Raising a lower bound with cutting planes, one fixed square at a time: the π and unpaired electrons of the radical [C]1=NCO1 with its C1–N bond stretched to 1.50 Å

The radical C₂H₂NO (SMILES [C]1=NCO1, with its heavy atoms numbered from the left), with its C1–N bond stretched from 1.28 to 1.50 Å. We keep 5 electrons in 4 localized ROHF/6-31G orbitals of the doublet, and freeze the other 24. Filled in the mean field: 1 = p(O), 2 = π(C1–N). Half filled: 3 = sp(C1). Empty: 4 = π*(C1–N).

Let a_p and b_p remove an up and a down electron from orbital p, and E_pq = a_p†a_q + b_p†b_q. Then H = Σ h_pq E_pq + ½ Σ (pq|rs) (E_pq E_rs − δ_qr E_ps) is defined by these rounded integrals, with h_pq = h_qp and (pq|rs) = (qp|rs) = (rs|pq). Any others are set to zero. That can drop small repulsion integrals, apart from their mean field, which we add to h. With that and the rounding, this H is only a model of the active space. Energies are in millihartree.
h11 = −2204, h22 = −1826, h33 = −1912, h44 = −1736, h12 = −94, h14 = 27, h24 = −98
(11|11) = 708, (11|22) = 277, (11|33) = 341, (11|44) = 380, (22|22) = 505, (22|33) = 353, (22|44) = 434, (33|33) = 590, (33|44) = 460, (44|44) = 493
(12|12) = 11, (13|13) = 5, (14|14) = 67, (23|23) = 13, (24|24) = 131, (34|34) = 35
(11|12) = −5, (11|14) = −128, (11|24) = 56, (22|12) = −12, (22|14) = 48, (22|24) = −83, (33|12) = 30, (33|14) = 43, (33|24) = 90, (44|12) = 16, (44|14) = 36, (44|24) = 35
(12|14) = 12, (12|24) = 34, (13|23) = 5, (13|34) = 9, (23|34) = 17

E₀ is the lowest energy of this finite-basis H for 5 electrons with total spin 1/2. ⟨H⟩ is linear in the moments γ_pq = ⟨E_pq⟩ and Γ(pq|rs) = ⟨E_pq E_rs⟩ − δ_qr γ_ps, the spin-free one- and two-electron reduced density matrices (RDMs). As H is real, we can take the state to be real, with γ_pq = γ_qp and Γ(pq|rs) = Γ(rs|pq) = Γ(qp|sr). Minimizing ⟨H⟩ over all values of the moments that meet a chosen set of necessary conditions is a semidefinite program, and gives a lower bound (the variational 2-RDM method, or bootstrap).

Our operators are the excitations E_pq, the triplet excitations M_pq = √6 b_p†a_q, the singlet pairs S_pq = b_q a_p + b_p a_q, the triplet pairs T_pq = √6 a_q a_p, the hole pairs S† and T†, and c_p = √2 a_p and c†. The square roots only clear fractions. Averaging a state over all directions of its spin leaves γ and Γ unchanged, so we always do so, for trial states too. Then γ and Γ determine the averages of our operators' products, through ⟨a_p†a_q⟩ = γ_pq/2, ⟨a_p†b_r†b_s a_q⟩ = [2Γ(pq|rs) + Γ(ps|rq)]/6 and ⟨a_p†a_r†a_s a_q⟩ = [Γ(pq|rs) − Γ(ps|rq)]/6, and the same with a and b exchanged.

The N-representability conditions that we impose are:
- Sum rules, two for the number of electrons and one for the total spin: Σ γ_pp = 5, Σ_r Γ(pq|rr) = 4γ_pq and Σ Γ(pq|qp) = −4.
- The square O†O has ⟨O†O⟩ ≥ 0 for every real combination O of the operators in a chosen basis, so that their moment matrix ⟨A†B⟩ is positive semidefinite. It has a block for each type of operator, and the constant 1 counts as type E. Complete blocks give the P (S, T), Q (S†, T†) and G (E, M) conditions.

For a cubic operator O, the three-body terms cancel in the anticommutator {O†, O} = O†O + OO†, which we take as its square. So ⟨{O†, O}⟩ ≥ 0 is one more condition on the same moments (Erdahl). Cubic operators in the basis get blocks of their own, with entries ⟨{A†, B}⟩. The blocks Ec and Ma hold the products E_pq c_r (spin 1/2) and M_pq a_r (spin 3/2), and if complete they give the T2 condition. Sc and Ta hold S_pq c_r (spin 1/2) and T_pq a_r (spin 3/2), and give T1. Not all are independent, as S_pq c_r + S_qr c_p + S_rp c_q = 0.

This H is small enough to diagonalize, so we do that first. To make a trial state, we take the main kets of the exact lowest state, and optimize and round their amplitudes. This trial state, which we don't normalize, gives an upper bound. In its kets, pq creates the singlet pair a_p†b_q† + a_q†b_p†, pp creates a_p†b_p†, and a lone p creates a_p†.
ψ = 200|11 22 3⟩ − 43|11 44 3⟩ − 20|11 23 4⟩ − 9|22 44 3⟩ − 4|12 44 3⟩ + 3|11 24 3⟩ − |14 22 3⟩
Its energy is U ≈ −6336.956, and its correlation energy, counted from its first ket, is 34. The orbitals hold 2.00, 1.89, 1.00 and 0.11 electrons. By the gap we mean U minus the lower bound, and by a gain or loss a rise or fall of the lower bound. We also use E₀ to judge our progress and decide when to stop.

We start with every linear and quadratic operator in the basis. The bound is then −6339.471.

Instead of enlarging the basis, we now add cutting planes: single conditions ⟨{O†, O}⟩ ≥ 0, in which O has up to 6 terms with fixed coefficients. The most violated cut on a few operators is the lowest eigenvector of their moment matrix at the minimizer. We also try 1 − θ times that matrix plus θ times the trial state's, which favours an O that nearly annihilates ψ. The eigenvectors are scaled and rounded to integers.

If the square averages to −v at the minimizer and to s in ψ, then moving the minimizer a fraction v/(v + s) of the way to ψ satisfies the cut. So its gain has the ceiling gap × v/(v + s). At each step we search the cubic operators for small sets that give a violated cut, and shortlist up to ten by cheap estimates that use ψ. We make their cuts for θ = 0, 0.5, 0.8 and 0.95, and discard any that the minimizer satisfies. We try the rest by solving again, and keep the best. Those that we show or work through are picked afterwards: the winner, and a random sample that favours cuts from the same set. Choices are made before rounding, and ties or very near ties are broken arbitrarily. Gains, losses and computed bounds follow from the rounded gaps, so a very small gain or loss shows as zero. Moments, matrix entries, weights and other diagnostics are each rounded from unrounded values, so they can disagree in the last digits, or show as zero when small. Numbers are computed in floating point unless they are called proved. Proved bounds are rounded outwards, and the windows between them come from the printed numbers, as do percentages. By the minimizer we mean the optimal moments, taken near their analytic centre if they aren't unique.

The dual solution is a certificate: it writes ⟨H⟩ as the bound plus nonnegative terms, such as weighted squares. A term's slack is its value in ψ, so the slacks add up to the gap and show where the bound, or ψ, falls short. In a tight certificate, an operator's square can therefore have a large weight only if the operator nearly annihilates ψ. A certificate's split into squares isn't unique, so squares that we quote in different places can come from different splits.

Step 1. The gap is 2.515. We try 19 cuts, and show 7.
Slack in each block or other part of the certificate, leaving out any that rounds to zero: E 0.73, M 0.96, S 0.57, S† 0.21, T† 0.05.
Terms with most slack, taking at most one from each block: the square of E34 + 0.59 E13 + 0.38 E23 + 0.16 E32 + … with weight 16 has 0.7; the square of M24 − 0.57 M11 − 0.38 M12 + 0.3 M44 + … with weight 49 has 0.6.
The minimizer has Γ(34|43) = −0.096 (−0.061 in ψ; coefficient 35 in ⟨H⟩, counting every term with this moment) and Γ(23|34) = −0.247 (−0.217 in ψ; coefficient 34 in ⟨H⟩). For A = E34c2, B = E32c4, C = E32c2 and D = E34c4,
⟨{A†, A}⟩ = 2γ33 − Γ(22|33) + Γ(22|44) + 2Γ(34|43) = −0.033
⟨{A†, B}⟩ = −γ33 − Γ(23|32) + Γ(24|42) − Γ(34|43) = −0.014, ⟨{B†, B}⟩ = 2γ33 + Γ(22|44) + 2Γ(23|32) − Γ(33|44) = 0.11
⟨{A†, C}⟩ = Γ(22|24) + Γ(23|34) = −0.12, ⟨{B†, C}⟩ = Γ(22|24) − Γ(23|34) − Γ(24|33) = 0.28, ⟨{C†, C}⟩ = γ33 + Γ(22|22) − Γ(22|33) = 0.97
⟨{A†, D}⟩ = −Γ(23|34) − Γ(24|33) + Γ(24|44) = 0.13, ⟨{B†, D}⟩ = Γ(23|34) + Γ(24|44) = −0.28, ⟨{C†, D}⟩ = Γ(24|24) = −0.42, ⟨{D†, D}⟩ = γ33 − Γ(33|44) + Γ(44|44) = 1.00
In ψ, these entries are 0.018; −0.0364, 0.091; −0.0964, 0.243, 0.977; 0.0962, −0.244, −0.40, 0.978.
θ | O | ⟨{O†, O}⟩ | in ψ | ceiling | gain
0 | 5A − 2B + C − D | −2.0 | 0.42 | 2.08 | 1.227
0.5 | 6A − 3B + C − D | −3.2 | 0.30 | 2.30 | 1.233
0.8 | 7A − 2B + C − D | −3.7 | 0.38 | 2.28 | 1.257
0.95 | 19A + 3B + C − D | −16 | 1.5 | 2.30 | 0.731
0.5 | 9 E43c4 + 4 E44c3 + E42c3 | −6.1 | 1.0 | 2.16 | 1.144
0 | 11 S34c2 − S22c3 | −7.9 | 1.9 | 2.03 | 1.008
0.5 | 2 S34c2 − S24c3 | −0.41 | 0.035 | 2.32 | 0.804
We keep the square of 7 E34c2 − 2 E32c4 + E32c2 − E34c4. To see why E34c2 and E32c2 go together, note that E34c2|11 23 4⟩ = E32c2|11 22 3⟩ and E34c2|11 24 3⟩ = E32c2|11 22 3⟩. In ψ, |11 23 4⟩, |11 24 3⟩ and |11 22 3⟩ have amplitudes −20, 3 and 200, so they cancel in E34c2 + 0.085 E32c2. Its square averages to 0.0087 in ψ, against 0.018 for E34c2 alone.

Step 2. The gap is 1.258. We try 14 cuts, and show 7.
Slack by part: E 0.02, M 0.74, S 0.06, S† 0.26, T† 0.02, cuts 0.16.
Terms with most slack: the square of M24 − 0.59 M12 − 0.55 M44 + 0.44 M14 + … with weight 35 has 0.67; the square of S13† + 0.63 S23† + 0.18 S34† with weight 17 has 0.22.
The minimizer has γ33 = 1.018 (1.000 in ψ) and Γ(23|34) = −0.251 (−0.217 in ψ; coefficient 34 in ⟨H⟩). For A = S23c4, B = S34c2, C = S22c3 and D = S44c3,
⟨{A†, A}⟩ = 4 − 2γ22 − 2γ33 − 2γ44 + 2Γ(22|33) + Γ(22|44) + 2Γ(23|32) + Γ(33|44) = 0.066
⟨{A†, B}⟩ = −2 + γ22 + γ33 + γ44 − Γ(22|33) − Γ(23|32) + Γ(24|42) − Γ(33|44) − Γ(34|43) = −0.021, ⟨{B†, B}⟩ = 4 − 2γ22 − 2γ33 − 2γ44 + Γ(22|33) + Γ(22|44) + 2Γ(33|44) + 2Γ(34|43) = 0.002
⟨{A†, C}⟩ = 2γ24 − 2Γ(22|24) + 2Γ(23|34) = −0.56, ⟨{B†, C}⟩ = 2γ24 − 2Γ(22|24) − 2Γ(23|34) − 2Γ(24|33) = 0.28, ⟨{C†, C}⟩ = 8 − 8γ22 − 4γ33 + 4Γ(22|22) + 4Γ(22|33) = 3.87
⟨{A†, D}⟩ = 2γ24 − 2Γ(23|34) − 2Γ(24|33) − 2Γ(24|44) = 0.563, ⟨{B†, D}⟩ = 2γ24 + 2Γ(23|34) − 2Γ(24|44) = −0.278, ⟨{C†, D}⟩ = 4Γ(24|24) = −1.61, ⟨{D†, D}⟩ = 8 − 4γ33 − 8γ44 + 4Γ(33|44) + 4Γ(44|44) = 3.87
In ψ, these entries are 0.0908; −0.0364, 0.018; −0.487, 0.193, 3.91; 0.487, −0.192, −1.60, 3.91.
θ | O | ⟨{O†, O}⟩ | in ψ | ceiling | gain
0 | 7A − 5B + C − D | −5.6 | 1.0 | 1.07 | 0.387
0.8 | 8A − 5B + C − D | −6.6 | 0.76 | 1.13 | 0.476
0.95 | 13A + 5B + C − D | −4.2 | 0.61 | 1.10 | 0.099
0.95 | 31 E42c4 + 17 E44c2 + 3 E24c2 − 3 E42c2 − 2 E34c3 | −20 | 2.3 | 1.13 | 0.376
0.8 | 27 E42c4 + 14 E44c2 − 3 E42c2 + 2 E24c2 | −8.6 | 5.5 | 0.77 | 0.174
0.8 | 8 M42a4 − M33a4 | −2.4 | 1.2 | 0.84 | 0.297
0 | 9 S23c4 + S22c3 − S44c3 | −3.9 | 0.85 | 1.03 | 0.235
We keep the square of 8 S23c4 − 5 S34c2 + S22c3 − S44c3. Note that S23c4|11 23 4⟩ = S22c3|11 22 3⟩ and S23c4|11 24 3⟩ = −0.5 S22c3|11 22 3⟩. In ψ, |11 23 4⟩, |11 24 3⟩ and |11 22 3⟩ have amplitudes −20, 3 and 200, so they cancel in S23c4 + 0.11 S22c3. Its square averages to 0.031 in ψ, against 0.091 for S23c4 alone.

Step 3. The gap is 0.782. We try 21 cuts, and show 6.
Slack by part: E 0.03, M 0.38, S 0.02, S† 0.11, cuts 0.24.
The minimizer has Γ(34|43) = −0.070 (−0.061 in ψ; coefficient 35 in ⟨H⟩) and Γ(44|44) = 0.098 (0.091 in ψ). For A = E43c4, B = E44c3 and C = E42c3,
⟨{A†, A}⟩ = 2γ44 + Γ(33|44) + 2Γ(34|43) − Γ(44|44) = 0.082
⟨{A†, B}⟩ = −γ44 − Γ(44|44) = −0.205, ⟨{B†, B}⟩ = 2γ44 + 2Γ(44|44) = 0.41
⟨{A†, C}⟩ = Γ(23|34) − Γ(24|44) = −0.144, ⟨{B†, C}⟩ = Γ(24|33) + 2Γ(24|44) = 0.04, ⟨{C†, C}⟩ = 2γ44 + Γ(22|33) + 2Γ(24|42) − Γ(33|44) = 2.00
In ψ, these entries are 0.127; −0.205, 0.41; −0.19, 0.04, 1.98.
θ | O | ⟨{O†, O}⟩ | in ψ | ceiling | gain
0 | 12A + 6B + C | −3.9 | 1.4 | 0.58 | 0.164
0.5 | 11A + 5B + C | −3.1 | 1.3 | 0.55 | 0.156
0.8 | 10A + 5B + C | −2.5 | 1.0 | 0.56 | 0.156
0.95 | 10 E43c4 + 5 E44c3 − E24c3 | −2.5 | 1.0 | 0.56 | 0.156
0 | 19 E34c2 + E31c2 − E34c4 | −4.0 | 5.5 | 0.33 | 0.080
0.8 | 9 E34c2 + E32c2 | −0.43 | 0.70 | 0.30 | 0.084
We keep the square of 12 E43c4 + 6 E44c3 + E42c3.

Step 4. The gap is 0.618. We try 15 cuts, and show 6.
The minimizer has Γ(34|43) = −0.0630 (−0.0609 in ψ; coefficient 35 in ⟨H⟩) and γ44 = 0.1110 (0.1134 in ψ). For A = E43c4, B = E44c3, C = E23c4 and D = E42c3,
⟨{A†, A}⟩ = 2γ44 + Γ(33|44) + 2Γ(34|43) − Γ(44|44) = 0.11506
⟨{A†, B}⟩ = −γ44 − Γ(44|44) = −0.20457, ⟨{B†, B}⟩ = 2γ44 + 2Γ(44|44) = 0.4091
⟨{A†, C}⟩ = 2γ24 + 2Γ(23|34) − Γ(24|44) = −0.2017, ⟨{B†, C}⟩ = −γ24 − Γ(23|34) − Γ(24|44) = 0.139, ⟨{C†, C}⟩ = 2γ22 − Γ(22|44) + 2Γ(23|32) + Γ(33|44) = 2.03
⟨{A†, D}⟩ = Γ(23|34) − Γ(24|44) = −0.179, ⟨{B†, D}⟩ = Γ(24|33) + 2Γ(24|44) = 0.039, ⟨{C†, D}⟩ = −Γ(24|24) = 0.405, ⟨{D†, D}⟩ = 2γ44 + Γ(22|33) + 2Γ(24|42) − Γ(33|44) = 1.99
In ψ, these entries are 0.1269; −0.2048, 0.4097; −0.219, 0.149, 2.04; −0.191, 0.042, 0.40, 1.98.
θ | O | ⟨{O†, O}⟩ | in ψ | ceiling | gain
0 | 17A + 8B + C + D | −1.5 | 1.1 | 0.36 | 0.087
0.5 | 32A + 15B + 2C + 2D | −5.2 | 3.8 | 0.36 | 0.087
0.8 | 36A + 17B + 3D + 2C | −6.4 | 4.6 | 0.36 | 0.084
0 | 22 S34c2 − 14 S23c4 − 3 S34c1 − 2 S22c3 + 2 S44c3 + S13c2 | −4.7 | 4.6 | 0.31 | 0.123
0 | 22 S34c2 − 16 S23c4 − 2 S22c3 + 2 S44c3 + S13c2 | −4.3 | 6.9 | 0.237 | 0.073
0.5 | 13 S34c2 − 6 S23c4 − S22c3 + S44c3 | −0.84 | 1.3 | 0.243 | 0.085
We keep the square of 22 S34c2 − 14 S23c4 − 3 S34c1 − 2 S22c3 + 2 S44c3 + S13c2. Note that S34c2|11 23 4⟩ = −0.5 S22c3|11 22 3⟩ and S34c2|11 24 3⟩ = −0.5 S22c3|11 22 3⟩. In ψ, |11 23 4⟩, |11 24 3⟩ and |11 22 3⟩ have amplitudes −20, 3 and 200, so they cancel in S34c2 − 0.043 S22c3. Its square averages to 0.0087 in ψ, against 0.018 for S34c2 alone.

Step 5. The gap is 0.495. We try 14 cuts, and show 5.
Slack by part: E 0.023, M 0.110, S 0.038, S† 0.098, cuts 0.226.
For A = M22a3, B = M21a3 and C = M43a4,
⟨{A†, A}⟩ = 3γ22 − 3Γ(22|22) − Γ(22|33) − 2Γ(23|32) = −0.0017
⟨{A†, B}⟩ = −3Γ(12|22) + Γ(12|33) − Γ(13|32) = 0.010, ⟨{B†, B}⟩ = 3γ22 − 2Γ(11|22) + Γ(11|33) − Γ(12|21) − Γ(13|31) − 2Γ(22|33) − Γ(23|32) = 0.14
⟨{A†, C}⟩ = Γ(22|44) + 2Γ(24|42) = 0.0095, ⟨{B†, C}⟩ = Γ(12|44) + 2Γ(14|42) = 0.00, ⟨{C†, C}⟩ = 3γ44 − Γ(33|44) − 2Γ(34|43) − 3Γ(44|44) = 0.07
In ψ, these entries are 0.0035; 0.0093, 0.14; 0.0096, 0.00, 0.07.
θ | O | ⟨{O†, O}⟩ | in ψ | ceiling | gain
0 | 10A − B − C | −0.35 | 0.18 | 0.33 | 0.015
0.5 | 12A − 2C − B | −0.52 | 0.24 | 0.34 | 0.017
0.95 | 30 E23c2 + 15 E22c3 + 4 E23c4 + 4 E24c3 + 4 E43c2 | −4.7 | 1.7 | 0.36 | 0.027
0.95 | 34 M22a3 − 5 M43a4 − 4 M12a3 − 4 M21a3 | −6.5 | 0.02 | 0.49 | 0.026
0 | 40 S44c1 + 9 S22c1 + S11c2 | −4.2 | 1.6 | 0.36 | 0.016
We keep the square of 30 E23c2 + 15 E22c3 + 4 E23c4 + 4 E24c3 + 4 E43c2. Note that E23c2|11 22 3⟩ = −0.5 E22c3|11 22 3⟩. So this ket of ψ is annihilated by E23c2 + 0.5 E22c3. Its square averages to 0.10 in ψ, against 2.0 for E23c2 alone.

Step 6. The gap is 0.468. We try 18 cuts, and show 7.
Terms with most slack: the square of S34c2 − 0.64 S23c4 − 0.14 S34c1 − 0.09 S22c3 + … with weight 16 has 0.15; the square of M14 + 0.41 M24 + 0.38 M11 − 0.1 M12 + … with weight 72 has 0.09; the square of S13† + 0.18 S23† + 0.04 S34† with weight 38 has 0.07.
For A = M22a3, B = M12a3 and C = M21a3,
⟨{A†, A}⟩ = 3γ22 − 3Γ(22|22) − Γ(22|33) − 2Γ(23|32) = −0.0038
⟨{A†, B}⟩ = 3γ12 − 3Γ(12|22) − 2Γ(12|33) − Γ(13|32) = 0.0093, ⟨{B†, B}⟩ = 3γ11 − 2Γ(11|22) − 2Γ(11|33) − Γ(12|21) − Γ(13|31) + Γ(22|33) − Γ(23|32) = 0.137
⟨{A†, C}⟩ = −3Γ(12|22) + Γ(12|33) − Γ(13|32) = 0.010, ⟨{B†, C}⟩ = −3Γ(12|12) = −0.064, ⟨{C†, C}⟩ = 3γ22 − 2Γ(11|22) + Γ(11|33) − Γ(12|21) − Γ(13|31) − 2Γ(22|33) − Γ(23|32) = 0.14
In ψ, these entries are 0.003496; 0.0093, 0.1357; 0.0093, −0.0541, 0.1357.
θ | O | ⟨{O†, O}⟩ | in ψ | ceiling | gain
0 | 6A − B − C | −0.22 | 0.066 | 0.36 | 0.019
0.5 | 7A − B − C | −0.31 | 0.074 | 0.38 | 0.021
0.95 | 8A − B − C | −0.40 | 0.089 | 0.38 | 0.022
0 | 32 E13c1 + 16 E11c3 + 3 E23c1 + 2 E13c2 + E43c1 | −2.8 | 1.0 | 0.34 | 0.030
0.8 | 40 E43c4 + 19 E44c3 + 2 E23c4 − 2 E24c3 + 2 E42c3 | −7.6 | 3.4 | 0.32 | 0.097
0 | 15 E43c4 + 7 E44c3 + E23c4 + E42c3 | −0.74 | 0.81 | 0.223 | 0.042
0.8 | 40 S34c2 − 4 S34c1 − S22c3 + S44c3 | −0.52 | 7.7 | 0.030 | 0.000
We keep the square of 40 E43c4 + 19 E44c3 + 2 E23c4 − 2 E24c3 + 2 E42c3.

Step 7. The gap is 0.371. We try 14 cuts, and show 4.
The minimizer has Γ(23|32) = −0.901 (−0.913 in ψ; coefficient 13 in ⟨H⟩). For A = M22a3, B = M12a3 and C = M21a3,
⟨{A†, A}⟩ = 3γ22 − 3Γ(22|22) − Γ(22|33) − 2Γ(23|32) = −0.00206
⟨{A†, B}⟩ = 3γ12 − 3Γ(12|22) − 2Γ(12|33) − Γ(13|32) = 0.0079, ⟨{B†, B}⟩ = 3γ11 − 2Γ(11|22) − 2Γ(11|33) − Γ(12|21) − Γ(13|31) + Γ(22|33) − Γ(23|32) = 0.136
⟨{A†, C}⟩ = −3Γ(12|22) + Γ(12|33) − Γ(13|32) = 0.00886, ⟨{B†, C}⟩ = −3Γ(12|12) = −0.059, ⟨{C†, C}⟩ = 3γ22 − 2Γ(11|22) + Γ(11|33) − Γ(12|21) − Γ(13|31) − 2Γ(22|33) − Γ(23|32) = 0.1375
In ψ, these entries are 0.003496; 0.0093, 0.1357; 0.0093, −0.0541, 0.1357.
θ | O | ⟨{O†, O}⟩ | in ψ | ceiling | gain
0 | 8A − B − C | −0.24 | 0.089 | 0.271 | 0.007
0 | 12 M22a3 − 10 M43a4 + M23a4 − M42a3 | −0.93 | 0.65 | 0.218 | 0.013
0.5 | 22 S44c1 + 12 S44c2 + 5 S22c1 + S11c2 | −2.5 | 0.08 | 0.36 | 0.036
0 | 14 S44c1 − 4 S44c2 + 3 S22c1 | −0.52 | 0.11 | 0.31 | 0.012
We keep the square of 22 S44c1 + 12 S44c2 + 5 S22c1 + S11c2. Note that S44c1|11 44 3⟩ = S22c1|11 22 3⟩. These kets have amplitudes −43 and 200 in ψ, so they cancel in S44c1 + 0.21 S22c1. Its square averages to 0.0032 in ψ, against 0.35 for S44c1 alone.

Step 8. The gap is 0.335. We try 12 cuts, and show 5.
Terms with most slack: the square of M14 + 0.32 M24 + 0.2 M11 − 0.06 M12 + … with weight 94 has 0.10; the square of E43c4 + 0.47 E44c3 + 0.05 E23c4 − 0.05 E24c3 + … with weight 31 has 0.07.
The minimizer has Γ(23|34) = −0.25 (−0.22 in ψ; coefficient 34 in ⟨H⟩) and Γ(33|44) = 0.120 (0.113 in ψ). For A = M43a4, B = M23a4 and C = M42a3,
⟨{A†, A}⟩ = 3γ44 − Γ(33|44) − 2Γ(34|43) − 3Γ(44|44) = 0.0820
⟨{A†, B}⟩ = 3γ24 − Γ(23|34) − 2Γ(24|33) − 3Γ(24|44) = 0.4235, ⟨{B†, B}⟩ = 3γ22 − 2Γ(22|33) − 2Γ(22|44) − Γ(23|32) − Γ(24|42) + Γ(33|44) − Γ(34|43) = 2.91
⟨{A†, C}⟩ = Γ(23|34) − Γ(24|33) + 3Γ(24|44) = −0.423, ⟨{B†, C}⟩ = 3Γ(24|24) = −1.21, ⟨{C†, C}⟩ = 3γ44 + Γ(22|33) − 2Γ(22|44) − Γ(23|32) − Γ(24|42) − 2Γ(33|44) − Γ(34|43) = 2.91
In ψ, these entries are 0.07412; 0.3911, 2.928; −0.3911, −1.2027, 2.928.
θ | O | ⟨{O†, O}⟩ | in ψ | ceiling | gain
0 | 10A − B + C | −0.49 | 0.029 | 0.32 | 0.056
0.8 | 21A − 2B + 2C | −2.0 | 0.03 | 0.33 | 0.050
0 | 20 E43c4 + 10 E44c3 + 2 E42c3 + E23c4 − E24c3 + E43c2 | −1.6 | 1.6 | 0.168 | 0.010
0.5 | 24 S33c2 + 20 S44c2 + S11c2 | −1.8 | 1.4 | 0.188 | 0.012
0 | 14 S44c1 + 11 S33c1 + 3 S22c1 | −0.66 | 0.59 | 0.177 | 0.016
We keep the square of 10 M43a4 − M23a4 + M42a3.

Step 9. The gap is 0.279. We try 16 cuts, and show 6.
Slack by part: E 0.014, M 0.088, S 0.012, S† 0.049, cuts 0.116.
The minimizer has γ44 = 0.118 (0.113 in ψ). For A = S33c2, B = S44c2 and C = S11c2,
⟨{A†, A}⟩ = 8 − 4γ22 − 8γ33 + 4Γ(22|33) + 4Γ(33|33) = 0.0013
⟨{A†, B}⟩ = 4Γ(34|34) = −0.00325, ⟨{B†, B}⟩ = 8 − 4γ22 − 8γ44 + 4Γ(22|44) + 4Γ(44|44) = 0.0190
⟨{A†, C}⟩ = 4Γ(13|13) = 0.000, ⟨{B†, C}⟩ = 4Γ(14|14) = −0.348, ⟨{C†, C}⟩ = 8 − 8γ11 − 4γ22 + 4Γ(11|11) + 4Γ(11|22) = 7.53
In ψ, these entries are 0; 0, 0.0181; 0, −0.336, 7.55.
θ | O | ⟨{O†, O}⟩ | in ψ | ceiling | gain
0 | 26A + 20B + C | −1.3 | 1.4 | 0.134 | 0.007
0.5 | 40A + 20B + C | −1.9 | 1.4 | 0.161 | 0.007
0 | 39 E23c2 + 20 E22c3 + 6 E23c4 + 6 E24c3 + 6 E43c2 − 2 E33c3 | −3.9 | 5.8 | 0.112 | 0.003
0.8 | 40 E43c4 + 20 E44c3 + 3 E42c3 − 2 E24c3 + E23c4 + E43c2 | −2.2 | 1.1 | 0.186 | 0.053
0.5 | 7 M22a3 − M12a3 − M21a3 | −0.17 | 0.074 | 0.194 | 0.005
0.8 | 27 S33c2 + 22 S44c2 + 6 S24c1 + S11c2 | −2.5 | 0.20 | 0.258 | 0.013
We keep the square of 40 E43c4 + 20 E44c3 + 3 E42c3 − 2 E24c3 + E23c4 + E43c2.

Step 10. The gap is 0.226. We try 16 cuts, and show 7.
Terms with most slack: the square of M14 + 0.27 M24 + 0.08 M12 − 0.04 M41 + … with weight 120 has 0.09; the square of S13† + 0.31 S23† + 0.08 S34† with weight 13 has 0.042; the square of E43c4 + 0.5 E44c3 + 0.08 E42c3 − 0.05 E24c3 + … with weight 39 has 0.027.
The minimizer has Γ(23|32) = −0.900 (−0.913 in ψ; coefficient 13 in ⟨H⟩). For A = M22a3, B = M12a3 and C = M21a3,
⟨{A†, A}⟩ = 3γ22 − 3Γ(22|22) − Γ(22|33) − 2Γ(23|32) = 0.0009
⟨{A†, B}⟩ = 3γ12 − 3Γ(12|22) − 2Γ(12|33) − Γ(13|32) = 0.012, ⟨{B†, B}⟩ = 3γ11 − 2Γ(11|22) − 2Γ(11|33) − Γ(12|21) − Γ(13|31) + Γ(22|33) − Γ(23|32) = 0.134
⟨{A†, C}⟩ = −3Γ(12|22) + Γ(12|33) − Γ(13|32) = 0.0124, ⟨{B†, C}⟩ = −3Γ(12|12) = −0.056, ⟨{C†, C}⟩ = 3γ22 − 2Γ(11|22) + Γ(11|33) − Γ(12|21) − Γ(13|31) − 2Γ(22|33) − Γ(23|32) = 0.135
In ψ, these entries are 0.003496; 0.0093, 0.1357; 0.0093, −0.0541, 0.1357.
θ | O | ⟨{O†, O}⟩ | in ψ | ceiling | gain
0 | 6A − B − C | −0.10 | 0.066 | 0.136 | 0.004
0.5 | 7A − B − C | −0.14 | 0.074 | 0.148 | 0.004
0.95 | 8A − B − C | −0.18 | 0.089 | 0.151 | 0.004
0 | 16 E13c1 + 8 E11c3 + 4 E23c1 + 2 E12c3 + 2 E13c2 + E43c1 | −0.59 | 0.73 | 0.101 | 0.014
0.5 | 36 E13c1 + 18 E11c3 + 5 E23c1 + 3 E13c2 + E43c1 | −0.83 | 1.2 | 0.092 | 0.001
0.8 | 27 S33c2 + 22 S44c2 + 6 S24c1 + S11c2 | −2.4 | 0.20 | 0.209 | 0.012
0 | 26 S33c2 + 20 S44c2 + S11c2 | −1.2 | 1.4 | 0.104 | 0.006
We keep the square of 16 E13c1 + 8 E11c3 + 4 E23c1 + 2 E12c3 + 2 E13c2 + E43c1. Since E13c2 puts an electron into the nearly full p(O), and its adjoint puts an electron into the nearly full π(C1–N), both nearly annihilate ψ, and its square averages to only 0.11 there.

Step 11. The gap is 0.212. We try 13 cuts, and show 5.
The minimizer has Γ(24|42) = −0.018 (−0.011 in ψ; coefficient 131 in ⟨H⟩) and γ44 = 0.119 (0.113 in ψ). For A = S24c1, B = S22c4 and C = S22c1,
⟨{A†, A}⟩ = 4 − 2γ11 − 2γ22 − 2γ44 + Γ(11|22) + Γ(11|44) + 2Γ(22|44) + 2Γ(24|42) = 0.028536
⟨{A†, B}⟩ = 2γ12 − 2Γ(12|22) + 2Γ(14|42) = −0.00630, ⟨{B†, B}⟩ = 8 − 8γ22 − 4γ44 + 4Γ(22|22) + 4Γ(22|44) = 0.0152
⟨{A†, C}⟩ = −4γ24 + 2Γ(11|24) + 4Γ(22|24) = 0.45743, ⟨{B†, C}⟩ = −4γ14 + 4Γ(14|22) = −0.0526, ⟨{C†, C}⟩ = 8 − 4γ11 − 8γ22 + 4Γ(11|22) + 4Γ(22|22) = 7.412
In ψ, these entries are 0.032306; −0.00578, 0.0153; 0.48445, −0.0356, 7.459.
θ | O | ⟨{O†, O}⟩ | in ψ | ceiling | gain
0 | 33A + 7B − 2C | −0.35 | 0.15 | 0.148 | 0.001
0.5 | 32A + 7B − 2C | −0.29 | 0.065 | 0.173 | 0.001
0 | 20 E23c2 + 10 E22c3 + 3 E23c4 + 3 E24c3 + 3 E43c2 | −0.79 | 1.5 | 0.073 | 0.003
0.8 | 40 S44c2 + 39 S33c2 + 2 S11c2 + S22c1 | −6.9 | 0.94 | 0.187 | 0.013
0 | 23 S33c2 + 20 S44c2 + S11c2 | −1.4 | 1.4 | 0.106 | 0.008
We keep the square of 40 S44c2 + 39 S33c2 + 2 S11c2 + S22c1. Since S44c2 takes an electron from the nearly empty π*(C1–N), and its adjoint puts an electron into the nearly full π(C1–N), both nearly annihilate ψ, and its square averages to only 0.018 there.

Steps 12 to 23, showing only what we keep:
step | gap | θ | O | ⟨{O†, O}⟩ | in ψ | ceiling | gain
12 | 0.199 | 0.8 | 40 M43a4 − 5 M22a3 − 4 M23a4 + 4 M42a3 | −0.56 | 0.74 | 0.086 | 0.005
13 | 0.194 | 0.5 | 40 S44c1 − 23 S24c1 + 23 S33c1 + 10 S22c1 + S11c2 − S11c4 | −1.6 | 0.22 | 0.171 | 0.004
14 | 0.190 | 0.95 | 8 M22a3 − M12a3 − M21a3 | −0.16 | 0.089 | 0.122 | 0.001
15 | 0.189 | 0 | 40 E13c1 + 20 E11c3 + 7 E23c1 + 4 E13c2 + 3 E12c3 + 2 E43c1 | −0.92 | 2.3 | 0.054 | 0.002
16 | 0.187 | 0.8 | 22 E23c2 + 11 E22c3 + 3 E23c4 + 3 E24c3 + 3 E43c2 | −0.27 | 0.95 | 0.041 | 0.005
17 | 0.182 | 0 | 32 M43a4 − 12 M22a3 − 11 M11a3 − 3 M23a4 + 3 M42a3 | −0.48 | 0.13 | 0.143 | 0.002
18 | 0.180 | 0.95 | 40 E43c4 + 20 E44c3 − 8 E23c2 − 4 E22c3 − 3 E24c3 + 3 E42c3 | −0.77 | 0.79 | 0.089 | 0.007
19 | 0.173 | 0.8 | 32 M43a4 − 3 M23a4 + 3 M42a3 | −0.87 | 0.064 | 0.161 | 0.005
20 | 0.168 | 0 | 7 M22a3 − M12a3 − M21a3 − M43a4 | −0.089 | 0.0057 | 0.158 | 0.001
21 | 0.167 | 0 | 11 M43a4 − 4 M11a3 − 3 M22a3 − M23a4 + M42a3 | −0.019 | 0.0049 | 0.133 | 0.001
22 | 0.166 | 0 | 36 S44c1 + 13 S33c1 + 9 S44c2 + 8 S22c1 + S11c2 | −0.81 | 0.22 | 0.131 | 0.002
23 | 0.164 | 0.8 | 40 S24c1 − 30 S44c1 − 9 S22c1 + 9 S22c4 − S11c2 | −0.48 | 0.73 | 0.065 | 0.001

With 23 cuts, the bound is −6337.119 and the gap is 0.163. We stop here to keep the program small. These are the cuts' weights in the final certificate, and what each is now worth:
step | gain when added | weight now | loss if removed now
1 | 1.257 | 0 | 0.000
2 | 0.476 | 0 | 0.000
3 | 0.164 | 0 | 0.000
4 | 0.123 | 0 | 0.000
5 | 0.027 | 0.0093 | 0.004
6 | 0.097 | 0 | 0.000
7 | 0.036 | 0.022 | 0.038
8 | 0.056 | 0 | 0.000
9 | 0.053 | 0 | 0.000
10 | 0.014 | 0 | 0.000
11 | 0.013 | 0 | 0.000
12 | 0.005 | 0 | 0.000
13 | 0.004 | 0 | 0.000
14 | 0.001 | 0 | 0.000
15 | 0.002 | 0.0048 | 0.001
16 | 0.005 | 0.011 | 0.001
17 | 0.002 | 0 | 0.000
18 | 0.007 | 0.021 | 0.014
19 | 0.005 | 0 | 0.000
20 | 0.001 | 0.087 | 0.004
21 | 0.001 | 0.11 | 0.001
22 | 0.002 | 0.0084 | 0.003
23 | 0.001 | 0.0031 | 0.001
Putting the cuts' terms into the basis instead (40 more operators), so that the solver can choose the coefficients, leaves a gap of 0.122.

For comparison, we can always take the most violated cut that we find, with θ = 0. To offset the factors √6, we divide the violations in blocks Ma and Ta by 1.5 before comparing them. That gives these cuts and gaps: 2 S34c2 − S24c3 → 1.711; 7 S23c4 − 5 S34c2 + S22c3 − S44c3 → 0.790; 10 S23c4 − 8 S34c2 + S22c3 − S44c3 → 0.663; 23 S34c2 − 11 S23c4 − 3 S34c1 − 2 S22c3 + 2 S44c3 + S13c2 → 0.526; 14 E23c2 + 7 E22c3 + 2 E23c4 + 2 E24c3 + 2 E43c2 → 0.507; 29 E43c4 + 14 E44c3 + 2 E42c3 + E23c4 − E24c3 → 0.376; 7 M22a3 − M12a3 − M21a3 → 0.368; 22 S44c1 + 13 S44c2 + 5 S22c1 + S11c2 → 0.341; 40 S44c1 + 25 S33c1 + 9 S22c1 + S11c2 → 0.315; 22 E43c4 + 11 E44c3 + 2 E42c3 + E23c4 − E24c3 + E43c2 → 0.302. After as many cuts, the search above had 0.212.

Completing every cubic block would leave a gap of 0.071.

The sum-of-squares certificate for the conditions that we chose, rounded to rational numbers and verified in exact arithmetic, proves E₀ ≥ −6337.120.

With the trial state, we have proved −6337.120 ≤ E₀ ≤ −6336.955, a window of 0.165, or 0.49% of ψ's correlation energy. Our earlier diagonalization gave E₀ ≈ −6336.992, so the lower bound is off by 0.128 and the upper by 0.037.